Density-matrix conditions for a nine-site piece of the triangular lattice in the Hubbard model

The sites, with one orbital each, lie on a triangular grid:

   1   2   3   4
 5       6       7
   8   9

The 10 nearest-neighbour bonds are 1–2–3–4, 8–9, 1–5, 2–6, 3–6, 4–7, 5–8 and 6–9. The Hamiltonian is H = −t Σ hᵢⱼ + U Σ nᵢ↑nᵢ↓, where hᵢⱼ = Σσ (c†ᵢσ cⱼσ + h.c.) hops along a bond. Here t = −1 and U = 3, so energies are in units of |t|.

We bound E₀, the lowest energy of this finite lattice model with eight electrons and any spin, by minimizing ⟨H⟩ under conditions that every two-electron density matrix obeys. The dual solutions are verified in interval arithmetic.

Bounds are rounded outwards (lower ones down, upper ones up). Gaps, gains and their percentages come from the printed numbers.

The one-electron levels are −2, −1.782, −1 (twice), −0.287, 1 (twice), 1.552 and 2.517, so eight free electrons close a shell below a gap of 0.713. The best determinant found, which breaks spin symmetry with |n↑ − n↓| up to 0.72, gives E₀ ≤ −6.308 and a Lanczos vector of spin 0 over 15,876 determinants gives E₀ ≤ −7.397, a correlation energy of 1.089.

Averaged over spin rotations and the symmetry (1↔9, 2↔6, 5↔8), the one- and two-electron density matrices have 918 distinct entries, which fix ⟨H⟩ and are tied by ⟨Σnᵢ⟩ = 8 and ⟨c†c(Σnᵢ − 8)⟩ = 0. Condition D asks for ⟨A†A⟩ ≥ 0 for every combination A of products cc, which gives blocks of 45 singlet and 36 triplet pairs. Alone, it lets all 28 electron pairs take the ground state of two electrons with the one-body terms divided by 7. That energy is at least −0.5146 for a singlet and −0.5403 for a triplet, so E₀ ≥ 28×(−0.5403) = −15.1284. This puts 4.00 electrons in one orbital.

Q does the same for c†c†, and G for c†c less a constant, with 81 charge and 81 spin operators. T1 and T2 ask for ⟨A†A + AA†⟩ ≥ 0 with A made of ccc or of c†cc, in which three-electron terms cancel. Here their terms lie on at most two sites or on one of the 12 connected triples. Symmetry splits the blocks further.

conditions | largest block | seconds | E₀ ≥ | gap/correlation energy
DQ | 27 | 0.7 | −9.124 | 159%
DG | 45 | 1.2 | −7.847 | 41%
DQG | 45 | 1.0 | −7.743 | 32%
DQG + T1 | 52 | 1.7 | −7.674 | 25%
DQG + T2 terms within a bond | 45 | 1.7 | −7.742 | 32%
DQG + T2 terms on any two sites | 123 | 1.7 | −7.661 | 24%
DQG + T1 + T2 | 162 | 4.1 | −7.559 | 15%

The optima found violate the missing conditions by these lowest eigenvalues, for A with a unit vector of coefficients over distinct products of spin orbitals.

optimum | Q (singlet, triplet) | G (charge, spin) | T1 (spin ½, 3/2) | T2 (spin ½, 3/2)
D | −3.0, −1.0 | −12, −2.7 | −2.6, −0.86 | −7.1, −1.4
DQ | imposed | −0.35, −0.36 | −0.085, −0.044 | −0.39, −0.35
DG | −0.13, −0.0091 | imposed | −0.062, −0.0080 | −0.063, −0.022
DQG | imposed | imposed | −0.018, −0.0069 | −0.028, −0.018
DQG + T1 | imposed | imposed | imposed | −0.020, −0.016

A most violated T2 operator at the DQG optimum has 14%, 71% and 15% of its weight on one, two and three sites. Of the 0.184 that T1 and T2 gain together, T1 alone brings 38% and T2 within bonds 1%. Taking one block out of DQG lowers its unrounded bound by 0.261 for G's spin block, 0.207 for D's singlets, 0.102 for Q's singlets, 0.072 for G's charge block and 0.035 for D's triplets, and by under 0.001 for Q's triplets. Some of the uncertified optimal moments compare with the symmetry-averaged trial state's as follows.

moment | DQ | DQG | all five | trial state
⟨n₁⟩ | 0.868 | 0.857 | 0.850 | 0.840
⟨n₂⟩ | 0.957 | 0.953 | 0.954 | 0.983
⟨n₃⟩ | 0.833 | 0.849 | 0.837 | 0.787
⟨n₄⟩ | 0.869 | 0.873 | 0.879 | 0.871
⟨n₅⟩ | 0.909 | 0.904 | 0.911 | 0.935
⟨n₁↑n₁↓⟩ | 0.031 | 0.067 | 0.078 | 0.083
⟨n₂↑n₂↓⟩ | 0.066 | 0.117 | 0.131 | 0.161
⟨n₃↑n₃↓⟩ | 0.025 | 0.070 | 0.084 | 0.083
⟨n₄↑n₄↓⟩ | 0.038 | 0.088 | 0.100 | 0.104
⟨n₅↑n₅↓⟩ | 0.044 | 0.083 | 0.098 | 0.114
⟨h₁₂⟩ | −1.204 | −1.126 | −1.167 | −1.227
⟨h₁₅⟩ | −0.929 | −0.964 | −0.949 | −0.869
⟨h₂₃⟩ | −0.684 | −0.714 | −0.728 | −0.702
⟨h₂₆⟩ | −0.870 | −0.850 | −0.856 | −0.942
⟨h₃₄⟩ | −1.027 | −1.047 | −1.056 | −1.046
⟨S₁·S₂⟩ | −0.554 | −0.262 | −0.267 | −0.277
⟨S₁·S₅⟩ | −0.333 | −0.208 | −0.181 | −0.135
⟨S₂·S₃⟩ | −0.146 | −0.080 | −0.076 | −0.052
⟨S₂·S₆⟩ | −0.289 | −0.145 | −0.132 | −0.150
natural occupation 3 | 1.869 | 1.740 | 1.760 | 1.848
natural occupation 4 | 1.749 | 1.623 | 1.661 | 1.793
natural occupation 5 | 0.198 | 0.404 | 0.381 | 0.205
natural occupation 6 | 0.099 | 0.142 | 0.127 | 0.126

As U varies, the first three rungs give these lower bounds.

U | best determinant | trial spin | E₀ ≤ | DQ | DG | DQG | last gap/correlation energy
−4 | −20.132 | 0 | −21.444 | −113.044 | −21.840 | −21.813 | 28%
1 | −9.735 | 0 | −9.878 | −10.288 | −9.922 | −9.912 | 24%
2 | −7.921 | 0 | −8.492 | −9.574 | −8.692 | −8.641 | 26%
4 | −5.212 | 0 | −6.561 | −8.823 | −7.269 | −7.130 | 42%
8 | −3.690 | 0 | −4.785 | −8.213 | −6.186 | −5.949 | 106%
16 | −2.931 | 0 | −3.671 | −7.796 | −5.617 | −5.264 | 215%